Temple's inequality by Wick ordering in two dimensions

(a) A particle in two dimensions has H = −∇² + V with V = x⁴ + x²y²/5 + y⁴/2 + x² + 4y² (ħ²/2m = 1). E₀ is its lowest energy. Enclose E₀ from the mean and variance of H in a Gaussian.
(b) As in (a), with V = x⁴ + 2x²y² + y⁴/2 + x² + 4y².
(c) As in (a), with V = x⁴ + 4x²y² + y⁴/2 + x² + 4y².

Bounds are rounded outwards (lower ones down, upper ones up), and energy variances are rounded up. Gaps and percentages come from the rounded numbers as printed.

(a) The ground state is unchanged by every reversal of coordinates that keeps V; let E₁ be the next such level. With V₀ = 4x² + 4y²,
  V − V₀ = (x² + y²/10 − 3/2)² + (49/100)(y² + 15/49)² − 225/98
V₀'s first such excited state is the one that grows as x² times its Gaussian, at 2 + 2 + 4 + 4 = 12, so E₁ ≥ 12 − 225/98 > 97/10 = ρ. If E₁ ≥ ρ, then (H − E₀)(H − ρ) ≥ 0, so a state of mean energy η < ρ and variance σ² gives Temple's bounds η − σ²/(ρ − η) ≤ E₀ ≤ η.

If a Gaussian φ² gives x the variance α, the Wick powers :x²: = x² − α, :x³: = x³ − 3αx and :x⁴: = x⁴ − 6αx² + 3α² are orthogonal, with ⟨(:xⁿ:)²⟩ = n!αⁿ. Mixed powers are their products. In them, the constant term of Hφ/φ is η and the rest gives σ².

Take φ = e^(−x² − y²), with variances (1/4, 1/4). Then
  Hφ/φ = x⁴ + x²y²/5 + y⁴/2 − 3x² + 4
    = :x⁴: + (1/5):x²y²: + (1/2):y⁴: − (29/20):x²: + (4/5):y²: + 567/160
  σ² = (3/32) + (1/5)²(1/64) + (1/2)²(3/32) + (29/20)²(1/8) + (4/5)²(1/8) ≤ 0.461
with 57% of that from :x²:. So η = 567/160 and E₀ ≥ 567/160 − 0.461/(97/10 − 567/160) > 3.468.

Take φ = e^(−7x²/8 − 9y²/8), with variances (2/7, 2/9). Then
  Hφ/φ = x⁴ + x²y²/5 + y⁴/2 − 33x²/16 − 17y²/16 + 4
    = :x⁴: + (1/5):x²y²: + (1/2):y⁴: − (1531/5040):x²: − (569/1680):y²: + 23194/6615
  σ² = (384/2401) + (1/5)²(64/3969) + (1/2)²(128/2187) + (1531/5040)²(8/49) + (569/1680)²(8/81) ≤ 0.202
with 79% of that from :x⁴:. So η = 23194/6615 and E₀ ≥ 23194/6615 − 0.202/(97/10 − 23194/6615) > 3.473.

So 3.473 ≤ E₀ ≤ 3.507, a gap of 0.97% of the zero-point energy. Numerically (uncertified) E₀ ≈ 3.4918. On the same scale the lower bounds 3.468 and 3.473 miss it by 0.68% and 0.54%, and the upper bounds 3.544 and 3.507 by 1.5% and 0.44%.

(b) With V₀ = 4x² + 4y²,
  V − V₀ = (x² − 3/2)² + y⁴/2 + 2x²y² − 9/4
V₀'s first such excited state is the one that grows as x² times its Gaussian, at 2 + 2 + 4 + 4 = 12, so E₁ ≥ 12 − 9/4 = 39/4 = ρ.

Take φ = e^(−x² − y²), with variances (1/4, 1/4). Then
  Hφ/φ = x⁴ + 2x²y² + y⁴/2 − 3x² + 4
    = :x⁴: + 2:x²y²: + (1/2):y⁴: − :x²: + (5/4):y²: + 117/32
  σ² = (3/32) + 2²(1/64) + (1/2)²(3/32) + (1/8) + (5/4)²(1/8) ≤ 0.5
with 39% of that from :y²:. So η = 117/32 and E₀ ≥ 117/32 − 0.5/(39/4 − 117/32) = 22303/6240 > 3.574.

Take φ = e^(−7x²/8 − 9y²/8), with variances (2/7, 2/9). Then
  Hφ/φ = x⁴ + 2x²y² + y⁴/2 − 33x²/16 − 17y²/16 + 4
    = :x⁴: + 2:x²y²: + (1/2):y⁴: + (97/1008):x²: + (59/336):y²: + 4790/1323
  σ² = (384/2401) + 2²(64/3969) + (1/2)²(128/2187) + (97/1008)²(8/49) + (59/336)²(8/81) ≤ 0.244
with 66% of that from :x⁴:. So η = 4790/1323 and E₀ ≥ 4790/1323 − 0.244/(39/4 − 4790/1323) > 3.580.

So 3.580 ≤ E₀ ≤ 3.621, a gap of 1.1% of the zero-point energy. Numerically (uncertified) E₀ ≈ 3.6079. On the same scale the lower bounds 3.574 and 3.580 miss it by 0.94% and 0.77%, and the upper bounds 3.657 and 3.621 by 1.4% and 0.36%.

(c) With V₀ = 4x² + 4y²,
  V − V₀ = (x² − 3/2)² + y⁴/2 + 4x²y² − 9/4
V₀'s first such excited state is the one that grows as x² times its Gaussian, at 2 + 2 + 4 + 4 = 12, so E₁ ≥ 12 − 9/4 = 39/4 = ρ.

Take φ = e^(−x² − y²), with variances (1/4, 1/4). Then
  Hφ/φ = x⁴ + 4x²y² + y⁴/2 − 3x² + 4
    = :x⁴: + 4:x²y²: + (1/2):y⁴: − (1/2):x²: + (7/4):y²: + 121/32
  σ² = (3/32) + 4²(1/64) + (1/2)²(3/32) + (1/2)²(1/8) + (7/4)²(1/8) ≤ 0.782
with 49% of that from :y²:. So η = 121/32 and E₀ ≥ 121/32 − 0.782/(39/4 − 121/32) > 3.650.

Take φ = e^(−x² − 5y²/4), with variances (1/4, 1/5). Then
  Hφ/φ = x⁴ + 4x²y² + y⁴/2 − 3x² − 9y²/4 + 9/2
    = :x⁴: + 4:x²y²: + (1/2):y⁴: − (7/10):x²: − (13/20):y²: + 1499/400
  σ² = (3/32) + 4²(1/100) + (1/2)²(24/625) + (7/10)²(1/8) + (13/20)²(2/25) ≤ 0.359
with 45% of that from :x²y²:. So η = 1499/400 and E₀ ≥ 1499/400 − 0.359/(39/4 − 1499/400) > 3.687.

So 3.687 ≤ E₀ ≤ 3.748, a gap of 1.6% of the zero-point energy. Numerically (uncertified) E₀ ≈ 3.7213. On the same scale the lower bounds 3.650 and 3.687 miss it by 1.9% and 0.92%, and the upper bounds 3.782 and 3.748 by 1.6% and 0.72%.